Beyond T2 with three-electron density matrices: ClBF⁺, (8e, 8o)

The model geometry is linear, with these bond lengths in Å: B–F 1.23; B–Cl 1.61. H is the Coulomb Hamiltonian of 8 electrons in the 8 natural orbitals of a ¹A₁ CASSCF/cc-pVDZ solution, with 11 inner orbitals (7 a₁, 2 b₁, 2 b₂) kept full. This finite model is defined by its integrals in double precision, and its lower bounds say nothing about the continuum.

Orbitals (C2v labels; main atomic weights; outer means beyond the valence shells):
1 (a₁): σ(B–Cl); Cl 3p 65%, B 2s 18%
2 (a₁): σ(B–F); F 2p 75%, B 2p 14%
3 (b₁), 4 (b₂): F 2pπ
5 (b₁), 6 (b₂): partly outer F pπ
7 (a₁): σ*(B–F); B 2s 39%, B 2p 12%, non-valence 28%
8 (a₁): σ*(B–Cl); Cl 3p 25%, B 2p 23%, B 2s 10%, non-valence 32%

The determinant Φ with occupations |22220000⟩ lies at −583.3782 hartree. E is H's lowest singlet eigenvalue, in millihartree (mEh) from there, and −E will be called the correlation energy. How much of the gap that the two-electron conditions leave do the four three-electron conditions close, and which of them matter?

Energy bounds are rounded outwards (lower ones down, upper ones up). The gaps and percentages that follow come from the printed numbers, except the last sentence's shares, which are rounded to add up to 100%.

⟨H⟩ is linear in the one- and two-electron density matrices (the moments), so its minimum under conditions that every state obeys is a lower bound, here certified in interval arithmetic. The minimizing moments are called the optimum. With annihilators a, occupations n = a†a and their total N, ⟨B†B⟩ ≥ 0 for any linear combination B of monomials aa (D), a†a† (Q) or a†a (G). For aaa (T1) or a†aa (T2), the three-electron terms cancel in ⟨B†B + BB†⟩ ≥ 0. The moments are spin-invariant, and obey the sum rules ⟨X(N − 8)⟩ = ⟨XS_z⟩ = 0 for X = 1 or a†a.

Full CI (492 ¹A₁ functions) gives a state Ψ with the leading weights |22220000⟩ 0.962, |22111100⟩ 0.0067, |21121010⟩ 0.0055, |21210110⟩ 0.0055, |02220002⟩ 0.0043, |22022000⟩ 0.0040. Ψ proves E ≤ −115.7258 and is numerically exact, so a lower bound's gap to that is its own slack. With two-electron moments alone:
conditions | E ≥ | gap | gap over −E | seconds
DQG | −119.01 | 3.2842 | 2.8% | 0.3
DQG+T1 | −117.598 | 1.8722 | 1.6% | 0.6
DQG+T1+T2 | −116.004 | 0.2782 | 0.24% | 2.7

T1 and T2 each ask only that a sum of two squares be positive. With three-electron moments as further unknowns, each square can be held positive alone: ⟨B†B⟩ ≥ 0 for B of type aaa (D3) and a†a†a† (Q3), which add up to T1, and a†aa (E3) and a†a†a (F3), which add up to T2. The sum rules, now also with X = a†a†aa, tie the 56 electron triples to the 28 pairs. The unknowns grow from 352 to 4,488, and the new conditions are matrices of these sizes, by spatial symmetry.
operators | a₁ | a₂ | b₁ | b₂
D3, Q3, spin 1/2 | 52 | 32 | 42 | 42
D3, Q3, spin 3/2 | 12 | 16 | 14 | 14
E3, F3, spin 1/2 | 160 | 96 | 128 | 128
E3, F3, spin 3/2 | 64 | 48 | 56 | 56

Each line below adds some of them to DQG+T1+T2. An eigenvalue is the least value of a condition's mean square over B with coefficients of norm 1, and the last column has those below −10⁻⁵ of the conditions left out, at the optimum found. That optimum is uncertified. Its three-electron moments do not enter ⟨H⟩ and need not be unique, so one violated inequality can sometimes be mended at no cost, even where the whole condition cannot.
added | E ≥ | gap over −E | share of the DQG+T1+T2 gap closed | seconds | eigenvalues
D3 and Q3 | −116.004 | 0.24% | 0% | 77 | E3 −0.0021, F3 −0.0022
E3 | −115.7493 | 0.020% | 92% | 88 | Q3 −0.00033, F3 −0.00055
F3 | −115.7547 | 0.025% | 90% | 82 | D3 −0.00022, E3 −0.00040
E3 and F3 | −115.7337 | 0.0068% | 97% | 96 | –
all four | −115.7335 | 0.0067% | 97% | 103 | –

With D3 and Q3, the optimum violates F3, for example on orbitals 1 [σ(B–Cl)], 3 [F 2pπ] and 8 [σ*(B–Cl)]. Take B₁ = a†₃↑a†₈↑a₁↓ and B₂ = a†₁↑a†₃↑a₈↓.
rounded mean of | Ψ | optimum
B₁†B₁ = n₁↓(1−n₃↑)(1−n₈↑) = n₁↓ − n₁↓n₃↑ − n₁↓n₈↑ + n₁↓n₃↑n₈↑ | 0.010833 | 0.010934
B₂†B₂ = (1−n₁↑)(1−n₃↑)n₈↓ | 0.000061 | 0.000044
B₁†B₂ = (1−n₃↑)a†₁↑a†₁↓a₈↓a₈↑ | −0.000743 | −0.000754
In the last column the cross term's size exceeds the Cauchy–Schwarz limit √(0.010934×0.000044) = 0.000694. For B = B₁ + 12B₂, ⟨B†B⟩ = 0.010934 + 144×0.000044 − 24×0.000754 = −0.000826, against 0.001785 in Ψ. T2 lets this pass, because the optimum's ⟨BB†⟩ is about 140, which makes up for it. Imposing this 2×2 block alone gains next to nothing.

With E3, the optimum violates F3, for example on orbitals 1 [σ(B–Cl)], 3, 4 [F 2pπ] and 5, 6 [partly outer F pπ]. Take B₁ = a†₅↑a†₆↑a₁↓, B₂ = a†₃↑a†₄↑a₁↓, B₃ = a†₁↑a†₄↑a₃↓ and B₄ = a†₁↑a†₃↑a₄↓.
rounded mean of | Ψ | optimum
B₁†B₁ = n₁↓(1−n₅↑)(1−n₆↑) = n₁↓ − n₁↓n₅↑ − n₁↓n₆↑ + n₁↓n₅↑n₆↑ | 0.973322 | 0.973297
B₂†B₂ = n₁↓(1−n₃↑)(1−n₄↑) | 0.001491 | 0.001490
B₃†B₃ = (1−n₁↑)n₃↓(1−n₄↑) | 0.000057 | 0.000048
B₄†B₄ = (1−n₁↑)(1−n₃↑)n₄↓ | 0.000057 | 0.000048
B₁†B₂ = n₁↓a†₃↑a†₄↑a₆↑a₅↑ | 0.035606 | 0.035630
B₁†B₃ = a†₁↓a₆↑a₅↑a†₁↑a†₄↑a₃↓ = −a†₁↑a†₁↓a†₄↑a₆↑a₅↑a₃↓ | −0.000010 | −0.000005
B₁†B₄ = a†₁↓a₆↑a₅↑a†₁↑a†₃↑a₄↓ = −a†₁↑a†₁↓a†₃↑a₆↑a₅↑a₄↓ | 0.000010 | 0.000005
B₂†B₃ = −(1−n₄↑)a†₁↑a†₁↓a₃↓a₃↑ | −0.000002 | −0.000096
B₂†B₄ = (1−n₃↑)a†₁↑a†₁↓a₄↓a₄↑ | 0.000002 | 0.000096
B₃†B₄ = −(1−n₁↑)a†₃↑a†₃↓a₄↓a₄↑ | −0.000007 | −0.000012
For B = B₁ − 24B₂ − 27B₃ + 27B₄, the last column gives ⟨B†B⟩ = 0.973297 + 576×0.001490 + 729×0.000048 + 729×0.000048 − 48×0.035630 + 54×0.000005 + 54×0.000005 − 1296×0.000096 − 1296×0.000096 + 1458×0.000012 = −0.039515, against 0.212258 in Ψ. T2 lets this pass, because the optimum's ⟨BB†⟩ is about 17, which makes up for it. Imposing this 4×4 block alone gains next to nothing.

The optima can be compared with Ψ. In this selection, n with no arrow counts both spins, and S is an orbital's spin.
rounded mean of | Ψ | all four | DQG+T1+T2 | DQG
n₁ | 1.987 | 1.987 | 1.987 | 1.986
n₂ | 1.980 | 1.980 | 1.979 | 1.978
n₃, n₄ | 1.978 | 1.978 | 1.978 | 1.976
n₅, n₆ | 0.022 | 0.022 | 0.022 | 0.023
n₇ | 0.021 | 0.021 | 0.022 | 0.023
n₈ | 0.012 | 0.012 | 0.012 | 0.013
a†₈↑a†₈↓a₁↓a₁↑ | −0.067 | −0.067 | −0.067 | −0.068
a†₅↑a†₅↓a₃↓a₃↑ | −0.064 | −0.064 | −0.064 | −0.065
a†₇↑a†₇↓a₂↓a₂↑ | −0.057 | −0.057 | −0.058 | −0.057
S₃·S₅ | −0.009 | −0.009 | −0.009 | −0.009
S₂·S₇ | −0.008 | −0.008 | −0.007 | −0.008

So −115.7335 ≤ E ≤ −115.7258. The three-electron conditions divide the gap by about 0.2782/0.0077 = 36, for 38 times the run time. What is left is the sum of the certificate's squares in Ψ. In the one found, before rounding, E3 holds 59%, F3 holds 37% and Q3 holds 4%.